A donor with mass ratio 2, m = 1: finding a lower bound with a short, complete proof

An electron moves at distance r from a charge 1 fixed at the origin, and at distance ρ from the z axis. Its mass is 2 along z and 1 across, so throughout, the z terms of ∇² and of products of gradients are divided by 2. E is the lowest level with angular momentum 1 about the z axis. In the crystal's effective atomic units
  H = −∇²/2 + V, with V = −1/r.
A large variational calculation gives a computed E, which guides the searches but is not used in the proofs. The task is to prove a lower bound without a basis set, and to find an upper bound.

The configurations are 0 ≤ ρ ≤ r. The lowest state is unique and has no nodes beyond those that its symmetry forces, so it is χ times a function of r and ρ, where χ = x + iy. As ∇²χ = 0, ∇²(χf) = χΔf, where Δf = ∇²f + 2∇χ·∇f/χ. Then
  |∇r|² = 1/2 + ρ²/(2r²), |∇ρ|² = 1, ∇r·∇ρ = ρ/r, Δr = 4/r − ρ²/(2r³), Δρ = 3/ρ.

The local energy of φ = χ exp(−S) is
  W = Hφ/φ = V + ΔS/2 − |∇S|²/2.
For any state ψ of this form, integration by parts gives ⟨ψ|H − W|ψ⟩ = ∫|∇ψ − ψ∇φ/φ|²/2 ≥ 0, so E ≥ inf W (Barta's inequality). Here S must be finite inside the region. It may have cusps, but no kink across a surface, which would add a delta function to W. To be checked by hand, the proof must be short, so allow at most 20 terms in the numerator of W minus a constant, as one fraction in r and ρ. Limits are for ε → 0⁺. Proved bounds are rounded outwards, the window comes from the printed bounds, and its percentage is rounded up.

A beam search adds simple terms to S one at a time, within that limit, with constants sized from the variational calculation. At each step it keeps up to three forms of S, judged by their gap to the computed E and the length of the numerator, and in all it tries about 45. The steps below retrace the winning form, and show in hindsight that all but the last fall short of the final bound. Each new term is compared with others that are picked afterwards, from those that do clearly worse, or from the best few of those that are too long for the search.

Start with S = αr, for which
  W = (2α − 1)/r − αρ²/(4r³) − α²/4 − α²ρ²/(4r²).
A search over simple configurations finds a few that bound inf W from above.
  At r = ε, ρ = ε (at the origin, perpendicular to the axis), εW tends to C₁ = 7α/4 − 1, which must not be negative.
  At r = 1/ε, ρ = 1/ε (far away, perpendicular to the axis), W tends to W₁ = −α²/2.
So inf W ≤ W₁ + C₁/3 = −α²/2 + 7α/12 − 1/3 = −47/288 − (12α − 7)²/288. Whatever the coefficients, that is at most −0.163.

Some candidates for a term βf, with all the coefficients optimized (computed):
  f | terms in the numerator | best β | inf W
  r²/(10 + r²) | 20 | no gain (meaning under about 1% of what is left to gain)
  ρ⁶/r⁵ | 12 | −0.016 | −0.1573
  ln(2 + ρ) | 13 | no gain
  ρ⁴/r³ | 10 | −0.029 | −0.1554
  ρ⁴/(10 + r²) | 36 | no gain
  ρ³/r² | 12 | −0.041 | −0.1539
The winning form has f = ρ³/r², for which Δf = 15ρ/r² − 17ρ³/r⁴ + 4ρ⁵/r⁶, so that S = αr + βρ³/r².
The optimum has α ≈ 0.596 and β ≈ −0.0411. To leave room to round the coefficients, aim for E ≥ −0.155.

Round the coefficients to fractions one at a time, optimizing the rest again. Repeat with larger denominators, and keep the shortest proof found. With S = 149r/250 − ρ³/(25r²),
  ∂S/∂r = 149/250 + 2ρ³/(25r³)
  ∂S/∂ρ = −3ρ²/(25r²)
  ΔS = 298/(125r) − 3ρ/(5r²) − 149ρ²/(500r³) + 17ρ³/(25r⁴) − 4ρ⁵/(25r⁶)
Multiply W + 0.155 by D = 250000r⁸, which is positive, one part at a time:
  D(V + 0.155) = 38750r⁸ − 250000r⁷
  DΔS/2 = 298000r⁷ − 75000r⁶ρ − 37250r⁵ρ² + 85000r⁴ρ³ − 20000r²ρ⁵
  D|∇S|²/2 = (149r³ + 20ρ³)²(r² + ρ²) − 120r²ρ³(149r³ + 20ρ³) + 1800r⁴ρ⁴
    = 22201r⁸ + 22201r⁶ρ² − 11920r⁵ρ³ + 1800r⁴ρ⁴ + 5960r³ρ⁵ − 2000r²ρ⁶ + 400ρ⁸
  N = D(W + 0.155) = 48000r⁷ − 75000r⁶ρ − 37250r⁵ρ² + 85000r⁴ρ³ − 20000r²ρ⁵ + 16549r⁸ − 22201r⁶ρ² + 11920r⁵ρ³ − 1800r⁴ρ⁴ − 5960r³ρ⁵ + 2000r²ρ⁶ − 400ρ⁸
Take out squares, and factors that can't be negative in any configuration:
  N = 400r⁵(4r − 5ρ)² + 3000r⁷(r − ρ) + (13521r⁶ + 320r⁴ρ² + 2920r³ρ³ + 400ρ⁶)(r² − ρ²) + 10r²(525r³ + 152ρ⁴)(r − ρ)² + 100r³ρ(41 + 30r)(r − ρ)³ + 16250r³(r − ρ)²(r² − ρ²) + 20100r²(r − ρ)(r² − ρ²)² + 250r³ρ⁴ + 100r²ρ⁵ + 28r⁸ + 80r²ρ⁶
In the final forms, every term is a product of squares and of factors that are nonnegative in the allowed ranges, so W ≥ −0.155 everywhere, and E ≥ −0.155.

For an upper bound, try ψ = χP exp(−S), with S = αr and P a polynomial. With the parameters optimized (computed), a constant polynomial gives −0.1389.
For one more term in it, eight candidates are tried. The best, and a few of those that do clearly worse, would give:
  r³: −0.1389
  ρ²: −0.1412
  r⁴: −0.1389
  ρ⁴: −0.1391
  rρ²: −0.1392
Keep ρ².

Take S = 3r/4 and P = 17 + ρ². By the variational principle E ≤ ⟨WP² + |∇P|²/2⟩/⟨P²⟩, where ⟨X⟩ is the mean of X with weight |χ|² exp(−2S). Here
  W = V + ΔS/2 − |∇S|²/2 = 1/(2r) − 3ρ²/(16r³) − 9/64 − 9ρ²/(64r²)
  P² = 289 + 34ρ² + ρ⁴
  |∇P|²/2 = 2ρ²
Averaged over directions with weight |χ|², ρ² → 4r²/5, ρ⁴ → 24r⁴/35 and ρ⁶ → 64r⁶/105. The radial integral has the weight r⁴, with r from 0 to ∞. Every integrand is then a polynomial times an exponential, and ∫rⁿ exp(−kr) = n!/kⁿ⁺¹. This gives ⟨1/r⟩ = 3/8, ⟨ρ²/r³⟩ = 3/10, ⟨ρ²/r²⟩ = 4/5, ⟨ρ²/r⟩ = 8/3, ⟨ρ⁴/r³⟩ = 16/7, ⟨ρ⁴/r²⟩ = 64/7, ⟨ρ²⟩ = 32/3, ⟨ρ⁴/r⟩ = 128/3, ⟨ρ⁶/r³⟩ = 1024/27, ⟨ρ⁶/r²⟩ = 16384/81 and ⟨ρ⁴⟩ = 2048/9.
With the exact means, ⟨P²⟩ = 7913/9 and ⟨WP² + |∇P|²/2⟩ ≈ −124.06, which proves E ≤ −0.1411.

Together, −0.155 ≤ E ≤ −0.1411, a window of 0.0139. The continuum for this symmetry starts at 0, so the state is bound, and the window is at most 9.9% of its binding energy.